Choosing N-representability conditions beyond P, Q and G: 7 electrons in 8 orbitals of Si₃⁻ as a straight chain with spacing 2.60 Å

Si₃⁻, as a straight chain with spacing 2.60 Å. It lies along z. We keep 7 electrons in 8 localized ROHF/def2-SVP orbitals of the doublet, and freeze the other 36. Filled in the mean field: 1 = s(Si1), 2 = πx(Si1–Si2–Si3), 3 = πy(Si1–Si2–Si3). Half filled: 4 = px(Si1) − px(Si3). Empty: 5 = πy*(Si1–Si2), 6 = πy*(Si2–Si3), 7 = πx*(Si1–Si2–Si3), 8 = σ*(Si1–Si2).

H = Σ h_pq E_pq + ½ Σ (pq|rs)(E_pq E_rs − δ_qr E_ps), where E_pq = a_p†a_q + b_p†b_q, and a and b annihilate up and down electrons. Our bounds are for this finite model, defined by these rounded integrals, with h_pq = h_qp, (pq|rs) = (qp|rs) = (rs|pq) and all others zero. Repulsion integrals under 6 were replaced by their mean field. All energies are in millihartree.
h11 = −1684, h22 = −1244, h33 = −1265, h44 = −1184, h55 = −1364, h66 = −992, h77 = −1179, h88 = −1317, h18 = −81, h24 = −177, h27 = 54, h35 = −82, h36 = −115, h47 = −132, h56 = −13
(11|11) = 416, (11|22) = 198, (11|33) = 182, (11|44) = 220, (11|55) = 330, (11|66) = 112, (11|77) = 194, (11|88) = 312, (22|22) = 220, (22|33) = 212, (22|44) = 208, (22|55) = 203, (22|66) = 203, (22|77) = 234, (22|88) = 226, (33|33) = 251, (33|44) = 187, (33|55) = 216, (33|66) = 216, (33|77) = 238, (33|88) = 237, (44|44) = 222, (44|55) = 204, (44|66) = 204, (44|77) = 202, (44|88) = 212, (55|55) = 315, (55|66) = 142, (55|77) = 212, (55|88) = 292, (66|66) = 315, (66|77) = 212, (66|88) = 161, (77|77) = 276, (77|88) = 248, (88|88) = 346
(12|12) = 20, (13|13) = 11, (14|14) = 34, (15|15) = 64, (17|17) = 17, (18|18) = 47, (23|23) = 8, (24|24) = 84, (25|25) = 6, (26|26) = 6, (27|27) = 54, (28|28) = 9, (35|35) = 52, (36|36) = 52, (37|37) = 8, (38|38) = 10, (45|45) = 8, (46|46) = 8, (47|47) = 45, (48|48) = 8, (56|56) = 9, (57|57) = 7, (58|58) = 18, (67|67) = 7, (78|78) = 15
(11|18) = −22, (11|24) = 102, (11|27) = 30, (11|35) = 76, (11|36) = 36, (11|47) = 78, (11|56) = 10, (22|18) = 21, (22|27) = −16, (22|35) = −11, (22|36) = 11, (22|56) = −7, (33|18) = 26, (33|27) = −36, (33|35) = −31, (33|36) = 31, (33|56) = −18, (44|18) = 13, (44|27) = 21, (44|35) = 9, (44|36) = −9, (55|18) = 14, (55|24) = 70, (55|35) = 48, (55|36) = 44, (55|47) = 52, (66|18) = 17, (66|24) = −70, (66|35) = −44, (66|36) = −48, (66|47) = −52, (77|18) = 23, (77|27) = −47, (77|35) = −28, (77|36) = 28, (77|56) = −18, (88|18) = 28, (88|24) = 67, (88|27) = −21, (88|35) = 22, (88|36) = 52, (88|47) = 44, (88|56) = −10
(12|14) = 26, (12|17) = 18, (13|15) = 26, (13|58) = 6, (14|17) = 24, (14|48) = 6, (15|16) = 6, (15|58) = 13, (18|27) = −9, (18|36) = 8, (23|57) = 6, (23|67) = −6, (24|35) = 39, (24|36) = 39, (24|47) = 58, (25|45) = 6, (26|46) = −6, (27|35) = 29, (27|36) = −29, (27|56) = 17, (28|48) = 6, (35|47) = 27, (35|56) = 16, (36|47) = 27, (36|56) = −16, (45|57) = 6, (46|67) = −6

How cheaply can we bound the energy E of the lowest doublet to within 1.5? The variational 2-RDM (two-electron reduced density matrix) lower bound, or bootstrap, is a semidefinite program. Its unknowns are the one- and two-body moments (expectation values), and it minimizes ⟨H⟩ under conditions that the true state meets. The moments that it finds, the minimizer, need not be those of any state. They can be taken real, and averaged over spin rotations and the changes of orbitals' signs that leave H unchanged. For an open shell, averaging over rotations makes the program smaller but the bound weaker. We start with the sum rules ⟨N⟩ = 7, ⟨E_pq N⟩ = 7⟨E_pq⟩ and ⟨S²⟩ = ¾, and with ⟨O†O⟩ ≥ 0 for every O that removes two electrons (the P condition), adds two (Q) or moves one (G). At each step we try further conditions, going on to larger ones, up to a limit, if none gains much. We shortlist them by their results, and from that list keep the cheapest that meets the target, or else the cheapest that gains at least half as much as the best.

For orbital 1, say, α1 = a1†a1, β1 = b1†b1, α1′ = 1 − α1, n1 = E11, m1 = 2 − n1, q1 = n1 − 1, S1 is its spin, and z1, s1 and d1 project on zero, single and double occupation. A configuration lists the number of electrons in each orbital. The upper bound comes from a trial state, here the lowest doublet eigenvector, at −5376.33. Its main configurations, with their weights rounded down, are 22210000 70.1%, 21210010 5.4%, 22110100 3.0%, 22010200 2.2%, 21120100 2.0%, 21121000 1.9%. Numbers are computed in floating point unless they are called proved. Proved bounds are rounded outwards. Unproved energies and gains can be off by 1 in their last digit, as we round them so that they add up. Working uses the printed numbers, an expectation value given without working uses the unrounded moments, and a 0 may be a small number rounded.

Step 1. P, Q and G give −5412.61, which leaves a gap of 36.28. We show a few of the moments, rounded, in units of 10⁻³. We mostly pick ones that differ a lot from the trial state's, or that a test below depends on.
moment | meaning | trial state | minimizer
n5 | electrons in πy*(Si1–Si2) | 147 | 397
q4 | excess electrons in orbital 4 | 36 | −273
s4 | orbital 4 singly occupied | 939 | 652
m3n5 | holes in πy(Si1–Si2–Si3) times electrons in πy*(Si1–Si2) | 210 | 376
m3n6 | holes in πy(Si1–Si2–Si3) times electrons in πy*(Si2–Si3) | 253 | 379
E53 | an electron from πy(Si1–Si2–Si3) to πy*(Si1–Si2) | 157 | 143
E42² | a pair from πx(Si1–Si2–Si3) to orbital 4 | 2 | −263
Against the trial state, the minimizer changes the terms of H that move no electrons by +66.5. Among the others, it saves most on moving a pair from πx(Si1–Si2–Si3) to orbital 4 (−22.2), then an electron from πy(Si1–Si2–Si3) to πy*(Si1–Si2) (−16.5), then an electron from πy*(Si1–Si2) to πy*(Si2–Si3) (−16.3).

Erdahl's T1 condition is ⟨O†O + OO†⟩ ≥ 0 for any sum O of products of three annihilators. The three-body terms cancel. T2 is like T1, but for products of a creator followed by two annihilators. The negative eigenvalues of the whole T1 matrix, over spin orbitals, add up to −2100 in those units, with most weight on products of the orbitals 356 (14%), 247 (9%), 244 (6%) and 346 (4%). Those of T2 add up to −6840, led by 3†24 (3%), 3†35 (3%), 3†36 (3%) and 3†34 (3%).

To find the numbered tests, we scan thousands of simple inequalities at the minimizer, and pick a few that it breaks, favouring short ones with a large estimated gain.

(1) X = α5 + α6 − α3′ takes integer values, so X(X − 1) ≥ 0.
⟨½X(X − 1)⟩ = ⟨α3′ − α3′α5 − α3′α6 + α5α6⟩ = 165 − 120 − 122 + 30 = −47, which is impossible. The trial state gives 1.1.

(2) X = n5 + n6 − m3, the electrons in πy(Si1–Si2–Si3), πy*(Si1–Si2) and πy*(Si2–Si3) less 2, takes integer values, so X² ≥ X.
⟨X⟩ = ⟨n5 + n6 − m3⟩ = 397 + 397 − 330 = 464
⟨X²⟩ = ⟨m3 + n5 + n6 + 2 z3 + 2 d5 + 2 d6 − 2 m3n5 − 2 m3n6 + 2 n5n6⟩ = 330 + 397 + 397 + 2(105) + 2(53) + 2(55) − 2(376) − 2(379) + 2(107) = 254
⟨½X(X − 1)⟩ = ½(254) − ½(464) = −105, which is impossible. The trial state gives 10.7.

Braces limit O to some orbitals. Three sets in braces give the orbitals for each of O's three factors. Doublet or quartet limits O to that spin. We can ask that a few orbitals have a positive reduced density matrix, with only the electron numbers and spins that the other orbitals can complete. Its higher moments are new unknowns, shared with any other condition on those orbitals. The Brillouin conditions are ⟨[H, E_pq]⟩ = 0, which holds in any eigenstate.
A condition's cost is its number of Lagrange multipliers: one for an equation or inequality, and r(r + 1)/2 for each spin block with r rows, which makes 6304 for P, Q and G. Its least eigenvalue is that of its matrix at the current minimizer, in the moments' units, with a row for each distinct product of operators. Its gain is the rise in the bound when we add it and solve again. A density matrix has a row for each allowed state. Higher moments are chosen to make the least eigenvalue as large as possible, even where kept conditions share them.
To search for good orbitals for a type of condition, we estimate the gains of many choices, solve with up to three of the most promising, and list the best. Other candidates may just take the orbitals of a numbered test. In all we solve with 12 conditions, and list 8.
condition | cost | least eigenvalue | gain
(1) alone | 1 | – | 1.34
Brillouin conditions | 28 | – | 0.00
quartet T2 on {3,5,6} | 45 | −36 | 0.98
(2) for every choice of orbitals | 56 | – | 1.98
density matrix of {3,5,6} | 105 | −4.1 | 4.17
T1 on {3,4,5,6} | 220 | −68 | 3.04
density matrices of {1,5,8}, {2,4,7} and {3,5,6} | 315 | −4.1 | 7.44
T2 on {2,4,7}†{3,5,6}{3,5,6} | 423 | −57 | 2.53
Nothing comes from the Brillouin conditions, since P, Q and G are the same in any orbitals, so that no rotation of the minimizer can lower its energy. We keep the density matrix of {3,5,6}, and the gap falls to 32.11.

Step 2.
moment | meaning | trial state | minimizer
q4 | excess electrons in orbital 4 | 36 | −213
s4 | orbital 4 singly occupied | 939 | 726
m2n7 | holes in πx(Si1–Si2–Si3) times electrons in πx*(Si1–Si2–Si3) | 201 | 310
S4·S7 | spin correlation of orbital 4 and πx*(Si1–Si2–Si3) | −64 | −106
E42² | a pair from πx(Si1–Si2–Si3) to orbital 4 | 2 | −228

The negative eigenvalues of T1 add up to −1786, led by 247 (9%), 347 (6%), 244 (5%) and 346 (5%). Those of T2 add up to −6334, led by 7†47 (3%), 3†24 (3%), 3†34 (2%) and 7†37 (2%).

(3) X = m2 − q4 − n7, or 3 less the electrons in πx(Si1–Si2–Si3), orbital 4 and πx*(Si1–Si2–Si3), takes integer values, so X² ≥ X.
⟨X⟩ = ⟨m2 − q4 − n7⟩ = 348 − (−213) − 184 = 377
⟨X²⟩ = ⟨1 + m2 + n7 + 2 z2 − s4 + 2 d7 − 2 m2q4 − 2 m2n7 + 2 q4n7⟩ = 1000 + 348 + 184 + 2(109) − 726 + 2(44) − 2(117) − 2(310) + 2(1) = 260
⟨½X(X − 1)⟩ = ½(260) − ½(377) = −58.5, which is impossible. The trial state gives 6.5.

(4) The spin of orbital 4 can couple to πx*(Si1–Si2–Si3) only while that holds one electron, and S4·S7 is −¾ in a singlet and ¼ in a triplet. So S4·S7 ≥ −¾ s7.
⟨¾ s7 + S4·S7⟩ = ¾(96) + (−106) = −34, which is impossible. The trial state gives 28.4.

T2′ extends T2 by letting each of its two squares add its own single annihilators, on any of the same orbitals, to O.
We solve with 25 conditions, and list 12. From a long list like this one we also drop some at random, but never the best of all.
condition | cost | least eigenvalue | gain
density matrix of {4,7} | 15 | −5.6 | 0.34
T2 on {4,7} | 39 | −22 | 0.32
(3) for every choice of orbitals | 56 | – | 0.31
(4) for every choice of orbitals | 56 | – | 0.38
density matrix of {2,4,7} | 105 | −2.4 | 2.20
quartet T2 on {2,3,4,7} | 300 | −40 | 1.28
density matrices of {1,5,8}, {2,4,7} and {3,5,6} | 315 | −2.4 | 3.27
density matrices of {1,4,7}, {1,5,8}, {2,4,7} and {3,4,7} | 420 | −2.4 | 3.37
density matrix of {2,3,4,7} | 944 | −0.96 | 3.56
T1 on {2,3,4,7}{4,5,6,7}{2,3,5,6,7} | 2421 | −62 | 4.98
T1 on {2,3,4,5,6,7} | 2695 | −65 | 5.68
T2′ on {2,4,5,7}†{2,3,4}{2,3,4,7} | 2785 | −49 | 2.34
We keep the density matrices of {1,5,8}, {2,4,7} and {3,5,6}, and the gap falls to 28.84.

Step 3.
moment | meaning | trial state | minimizer
q4 | excess electrons in orbital 4 | 36 | −223
z1 | s(Si1) empty | 11 | 22
S3·S4 | spin correlation of πy(Si1–Si2–Si3) and orbital 4 | −7 | −130
E65 | an electron from πy*(Si1–Si2) to πy*(Si2–Si3) | 51 | 202
E71E12 | electrons from s(Si1) to πx*(Si1–Si2–Si3) and from πx(Si1–Si2–Si3) to s(Si1) | −1 | −11

The negative eigenvalues of T1 add up to −1626, led by 346 (8%), 347 (7%), 345 (6%) and 256 (6%). Those of T2 add up to −6014, led by 3†34 (3%), 3†24 (2%), 4†37 (2%) and 2†34 (2%).

(5) This tests the amplitude for moving an electron from πx(Si1–Si2–Si3) to πx*(Si1–Si2–Si3) with the T2′ operators u = b1†a1b2, v = b1†a1b7, w = b1†a1b4 and x = α1′a4, writing (u,v) for ⟨u†v + vu†⟩.
(u,u) = ⟨α1β1′β2 + α1′β1β2′⟩ = ⟨β1′ − α1′β1′ + α1′β2′ − β1′β2′⟩ = 23 − 22 + 11 − 12 = 0
(v,v) = ⟨α1β1′β7 + α1′β1β7′⟩ = ⟨α1′ − α1′β1′ − α1′β7 + β1′β7⟩ = 23 − 22 − 9 + 9 = 1
(w,w) = ⟨α1β1′β4 + α1′β1β4′⟩ = ⟨α1′ − α1′β1′ − α1′β4 + β1′β4⟩ = 23 − 22 − 15 + 16 = 2
(x,x) = ⟨α1′α4 + α1′α4′⟩ = ⟨α1′⟩ = 23
(u,v) = ⟨−b7†b2α1′ + b7†b2β1′⟩ = −2 + (−2) = −4
(u,w) = ⟨−b4†b2α1′ + b4†b2β1′⟩ = −0 + (−2) = −2
(u,x) = ⟨−a4†b1†b2a1⟩ = 2
(v,w) = ⟨−b7†b4α1′ + b7†b4β1′⟩ = −5 + 3 = −2
(v,x) = ⟨−a1†b7†b1a4⟩ = 1
(w,x) = ⟨−a1†b4†b1a4⟩ = −1
For O = 8u + 6v + 4w − x, (O,O) = 64(0) + 36(1) + 16(2) + 23 + 96(−4) + 64(−2) − 16(2) + 48(−2) − 12(1) − 8(−1) = −553, which is impossible. The trial state gives 112. Mixing in 553/665 ≈ 83% of the trial state would repair it, so alone it can close at most that much of the gap.

We solve with 17 conditions, and list 12.
condition | cost | least eigenvalue | gain
(5) alone | 1 | – | 0.39
Brillouin conditions | 28 | – | 0.00
T2′ on {1}†{1}{2,4,7} | 111 | −11 | 0.62
density matrix of {2,3,4,5} | 944 | −1.1 | 1.64
density matrices of {1,2,4,7} and {2,3,4,5} | 1888 | −1.1 | 2.57
T2 on {2,3,5,7}†{4,5}{2,3,4,7} | 2236 | −36 | 0.45
T1 on {2,3,4,5,6,7} | 2695 | −70 | 4.72
quartet T2 on {2,3,4,5,6,7} | 4095 | −57 | 3.35
T2 on {2,3,4,6,7}†{2,3,4}{2,3,4,6,7} | 6600 | −51 | 1.34
T1 on {1,2,3,4,5,6,7} | 6958 | −71 | 5.14
quartet T2 on {1,2,3,4,5,6,7} | 10878 | −57 | 4.12
all of T1 | 15792 | −71 | 6.91
We keep T1 on {2,3,4,5,6,7}, and the gap falls to 24.12.

Step 4. The unit is now 10⁻⁴.
moment | meaning | trial state | minimizer
q4 | excess electrons in orbital 4 | 361 | −2008
s4 | orbital 4 singly occupied | 9392 | 7026
z1 | s(Si1) empty | 114 | 208
E65 | an electron from πy*(Si1–Si2) to πy*(Si2–Si3) | 511 | 1809
E41E12 | electrons from s(Si1) to orbital 4 and from πx(Si1–Si2–Si3) to s(Si1) | 16 | −127
Against the trial state, the minimizer changes the terms of H that move no electrons by +50.1. Among the others, it saves most on moving an electron from πy*(Si1–Si2) to πy*(Si2–Si3) (−13.8), then a pair from πx(Si1–Si2–Si3) to orbital 4 (−12.9), then an electron from πy(Si1–Si2–Si3) to πy*(Si1–Si2) (−11.1).

The negative eigenvalues of T1 add up to −1503, led by 128 (16%), 158 (10%), 155 (10%) and 148 (9%). Those of T2 add up to −19523, led by 4†27 (2%), 7†37 (2%), 8†18 (2%) and 1†18 (2%).

(6) This tests the amplitude for moving an electron from πx(Si1–Si2–Si3) to orbital 4 with the T2 operators u = b1†a1b2, v = b1†a1b4 and w = b1†a1b7.
(u,u) = ⟨α1β1′β2 + α1′β1β2′⟩ = ⟨β1′ − α1′β1′ + α1′β2′ − β1′β2′⟩ = 220 − 208 + 73 − 86 = −1, which is already impossible
(v,v) = ⟨α1β1′β4 + α1′β1β4′⟩ = ⟨α1′ − α1′β1′ − α1′β4 + β1′β4⟩ = 220 − 208 − 135 + 147 = 24
(w,w) = ⟨α1β1′β7 + α1′β1β7′⟩ = ⟨α1′ − α1′β1′ − α1′β7 + β1′β7⟩ = 220 − 208 − 56 + 52 = 8
(u,v) = ⟨−b4†b2α1′ + b4†b2β1′⟩ = −1 + (−31) = −32
(u,w) = ⟨−b7†b2α1′ + b7†b2β1′⟩ = −14 + (−10) = −24
(v,w) = ⟨−b7†b4α1′ + b7†b4β1′⟩ = −54 + 34 = −20
For O = u + v + w, (O,O) = −1 + 24 + 8 + 2(−32) + 2(−24) + 2(−20) = −121, which is impossible. The trial state gives 26.4.

We solve with 10 conditions, and list 8.
condition | cost | least eigenvalue | gain
(6) with any coefficients | 6 | −42 | 0.44
density matrix of {1,2,4,7} | 944 | −2.4 | 0.89
density matrices of {1,2,4,7} and {1,2,4,8} | 1888 | −2.5 | 1.82
T2 on {1,2,4,7} | 2380 | −103 | 0.62
quartet T2 on {1,3,4,5,6,8}†{1,3,4,5,6,7,8}{2,3,4,5,6,7,8} | 14196 | −126 | 1.50
all of T1 | 15792 | −106 | 2.19
quartet T2 | 25200 | −150 | 2.42
T2′ on {2,3,4,5,6,7}†{2,3,4,6,7}{2,4,5,6,7} | 27531 | −546 | 6.55
We keep T2′ on {2,3,4,5,6,7}†{2,3,4,6,7}{2,4,5,6,7}, and the gap falls to 17.57.

Step 5.
moment | meaning | trial state | minimizer
q4 | excess electrons in orbital 4 | 361 | −2197
s4 | orbital 4 singly occupied | 9392 | 6721
z1 | s(Si1) empty | 114 | 196
E65 | an electron from πy*(Si1–Si2) to πy*(Si2–Si3) | 511 | 1906
E41E84 | electrons from s(Si1) to orbital 4 and from orbital 4 to σ*(Si1–Si2) | −340 | −1323

The negative eigenvalues of T1 add up to −1196, led by 148 (13%), 158 (13%), 155 (13%) and 118 (10%). Those of T2 add up to −5303, led by 8†18 (8%), 1†18 (8%), 1†14 (6%) and 8†48 (6%).

(7) This tests the amplitude for moving an electron from s(Si1) to σ*(Si1–Si2) with the T2 operators u = b1†a1a8, v = b4†a1a4 and w = b5†a1a5.
(u,u) = ⟨α1β1′α8 + α1′β1α8′⟩ = ⟨α1′ − α1′β1′ − α1′α8 + β1′α8⟩ = 209 − 196 − 106 + 104 = 11
(v,v) = ⟨α1α4β4′ + α1′α4′β4⟩ = ⟨α4 − α1′α4 + α1′β4 − α4β4⟩ = 3901 − 158 + 130 − 541 = 3332
(w,w) = ⟨α1α5β5′ + α1′α5′β5⟩ = ⟨α5 − α1′α5 + α1′β5 − α5β5⟩ = 1778 − 169 + 158 − 363 = 1404
(u,v) = ⟨−a8†b4†b1a4⟩ = 375
(u,w) = ⟨−a8†b5†b1a5⟩ = 94
(v,w) = ⟨−a4†b5†b4a5⟩ = 163
For O = 13u − v − w, (O,O) = 169(11) + 3332 + 1404 − 26(375) − 26(94) + 2(163) = −5273, which is impossible. The trial state gives 3581. So alone it can close at most 5273/8854 ≈ 60% of the gap.

We solve with 8 conditions, and list 6.
condition | cost | least eigenvalue | gain
(7) alone | 1 | – | 0.36
density matrix of {1,4,5,8} | 944 | −1.4 | 0.85
density matrix of {1,2,4,8} | 944 | −2.4 | 0.87
density matrices of {1,2,4,7} and {1,2,4,8} | 1888 | −2.4 | 1.60
T1 on {1,2,3,4,5,7,8} | 6958 | −84 | 1.62
quartet T2 | 25200 | −81 | 1.39
We keep the density matrix of {1,2,4,8}, and the gap falls to 16.70.

Step 6.
moment | meaning | trial state | minimizer
q4 | excess electrons in orbital 4 | 361 | −2319
s4 | orbital 4 singly occupied | 9392 | 6602
z1 | s(Si1) empty | 114 | 186
E65 | an electron from πy*(Si1–Si2) to πy*(Si2–Si3) | 511 | 1951
E71E14 | electrons from s(Si1) to πx*(Si1–Si2–Si3) and from orbital 4 to s(Si1) | 7 | −86

The negative eigenvalues of T1 add up to −871, led by 158 (20%), 155 (17%), 118 (9%) and 157 (9%). Those of T2 add up to −3636, led by 1†18 (7%), 8†18 (7%), 1†17 (6%) and 6†18 (6%).

(8) This tests the amplitude for moving an electron from orbital 4 to πx*(Si1–Si2–Si3) with the T2′ operators u = b1†a1b2, v = b1†a1b7, w = α1′a4 and x = β1′a4.
(u,u) = ⟨α1β1′β2 + α1′β1β2′⟩ = ⟨β1′ − α1′β1′ + α1′β2′ − β1′β2′⟩ = 204 − 186 + 64 − 63 = 19
(v,v) = ⟨α1β1′β7 + α1′β1β7′⟩ = ⟨α1′ − α1′β1′ − α1′β7 + β1′β7⟩ = 204 − 186 − 54 + 66 = 30
(w,w) = ⟨α1′α4 + α1′α4′⟩ = ⟨α1′⟩ = 204
(x,x) = ⟨β1′α4 + β1′α4′⟩ = ⟨β1′⟩ = 204
(u,v) = ⟨−b7†b2α1′ + b7†b2β1′⟩ = −22 + (−8) = −30
(u,w) = ⟨−a4†b1†b2a1⟩ = 4
(u,x) = ⟨a4†b1†b2a1⟩ = −4
(v,w) = ⟨−a1†b7†b1a4⟩ = 46
(v,x) = ⟨a1†b7†b1a4⟩ = −46
(w,x) = ⟨α1′β1′⟩ = 186
For O = u + v − w + x, (O,O) = 19 + 30 + 204 + 204 + 2(−30) − 2(4) + 2(−4) − 2(46) + 2(−46) − 2(186) = −175, which is impossible. The trial state gives 31. So alone it can close at most 175/206 ≈ 85% of the gap.

We solve with 8 conditions, and list 7.
condition | cost | least eigenvalue | gain
(8) alone | 1 | – | 0.39
Brillouin conditions | 28 | – | 0.02
density matrix of {1,3,5,8} | 944 | −1.7 | 1.06
density matrices of {1,2,4,7} and {1,3,5,8} | 1888 | −1.9 | 1.73
T2′ on {1,2,4,7} | 2928 | −88 | 0.52
quartet T2 on {1,5,8}†{1,3,4,5,6,7,8}{2,3,4,5,6,7,8} | 3570 | −59 | 0.66
T1 on {1,2,3,4,5,7,8} | 6958 | −80 | 1.04
We keep the density matrix of {1,3,5,8}, and the gap falls to 15.64.

Step 7.
moment | meaning | trial state | minimizer
q4 | excess electrons in orbital 4 | 361 | −2212
s4 | orbital 4 singly occupied | 9392 | 6723
z1 | s(Si1) empty | 114 | 170
E65 | an electron from πy*(Si1–Si2) to πy*(Si2–Si3) | 511 | 1888
E71E14 | electrons from s(Si1) to πx*(Si1–Si2–Si3) and from orbital 4 to s(Si1) | 7 | −92
Against the trial state, the minimizer changes the terms of H that move no electrons by +49.8. Among the others, it saves most on moving an electron from πy*(Si1–Si2) to πy*(Si2–Si3) (−15.1), then a pair from πx(Si1–Si2–Si3) to orbital 4 (−12.9), then an electron from πy(Si1–Si2–Si3) to πy*(Si2–Si3) (−9.0).

The negative eigenvalues of T2 add up to −1927, led by 1†17 (11%), 1†18 (8%), 8†68 (8%) and 1†14 (7%).

(9) This tests the amplitude for moving an electron from orbital 4 to πx*(Si1–Si2–Si3) with the T2′ operators u = b1†a1b4, v = b1†a1b7, w = b1†a1b2 and x = α1′a7.
(u,u) = ⟨α1β1′β4 + α1′β1β4′⟩ = ⟨α1′ − α1′β1′ − α1′β4 + β1′β4⟩ = 186 − 170 − 111 + 121 = 26
(v,v) = ⟨α1β1′β7 + α1′β1β7′⟩ = ⟨α1′ − α1′β1′ − α1′β7 + β1′β7⟩ = 186 − 170 − 41 + 58 = 33
(w,w) = ⟨α1β1′β2 + α1′β1β2′⟩ = ⟨β1′ − α1′β1′ + α1′β2′ − β1′β2′⟩ = 186 − 170 + 73 − 73 = 16
(x,x) = ⟨α1′α7 + α1′α7′⟩ = ⟨α1′⟩ = 186
(u,v) = ⟨−b7†b4α1′ + b7†b4β1′⟩ = −43 + (−1) = −44
(u,w) = ⟨−b4†b2α1′ + b4†b2β1′⟩ = −12 + 9 = −3
(u,x) = ⟨−a7†b1†b4a1⟩ = 45
(v,w) = ⟨−b7†b2α1′ + b7†b2β1′⟩ = −21 + (−9) = −30
(v,x) = ⟨−a1†b7†b1a7⟩ = −17
(w,x) = ⟨−a7†b1†b2a1⟩ = 30
For O = 4u + 4v + 3w − x, (O,O) = 16(26) + 16(33) + 9(16) + 186 + 32(−44) + 24(−3) − 8(45) + 24(−30) − 8(−17) − 6(30) = −1330, which is impossible. The trial state gives 487.

condition | cost | least eigenvalue | gain
(9) with any coefficients | 10 | −31 | 0.30
Brillouin conditions | 28 | – | 0.01
density matrices of {1,2,4,7} and {1,3,5,8} | 1888 | −1.8 | 0.67
quartet T2 | 25200 | −58 | 0.63
T2 on {1,2,4,6,7,8} | 27531 | −86 | 0.71
T2 on {1,2,3,4,5,6,7,8}†{1,6}{1,2,3,4,5,6,7,8} | 30660 | −77 | 0.78
We keep the density matrices of {1,2,4,7} and {1,3,5,8}, and the gap falls to 14.97.

In one more step we solve with 4 conditions, but the one that we would keep narrows the gap by only 3%. We stop without it.

These seven additions cost 34422, and fall short of the target. Leaving out each addition in turn would lose 0.00, 0.00, 0.38, 6.44, 0.88, 0.00 and 0.67. For comparison, P, Q and G would leave 25.14 with all of T1 at a cost of 15792, or 13.59 with all of T2′ at a cost of 164856.

For the member of the multiplet with Sz = S, which S₊ annihilates, instead of the average over rotations, P, Q and G alone would cost 18200 and leave an energy gap of 29.04.

For the conditions that we kept, the Lagrange multipliers write H as a constant plus terms with nonnegative expectation values (a sum-of-squares certificate, too long to print). Rounding them and the trial state, checking in exact arithmetic and rounding the result outwards proves −5391.30 ≤ E ≤ −5376.32.
Evaluating the certificate in the trial state shows where the remaining gap is, rounded so as to add up: 1.06 in P, 0.41 in Q, 7.37 in G, 0.09 in the density matrix of {3,5,6}, 0.09 in the density matrices of {1,5,8}, {2,4,7} and {3,5,6}, 0.55 in T1 on {2,3,4,5,6,7}, 4.44 in T2′ on {2,3,4,5,6,7}†{2,3,4,6,7}{2,4,5,6,7}, 0.26 in the density matrix of {1,2,4,8}, 0.23 in the density matrix of {1,3,5,8} and 0.47 in the density matrices of {1,2,4,7} and {1,3,5,8}.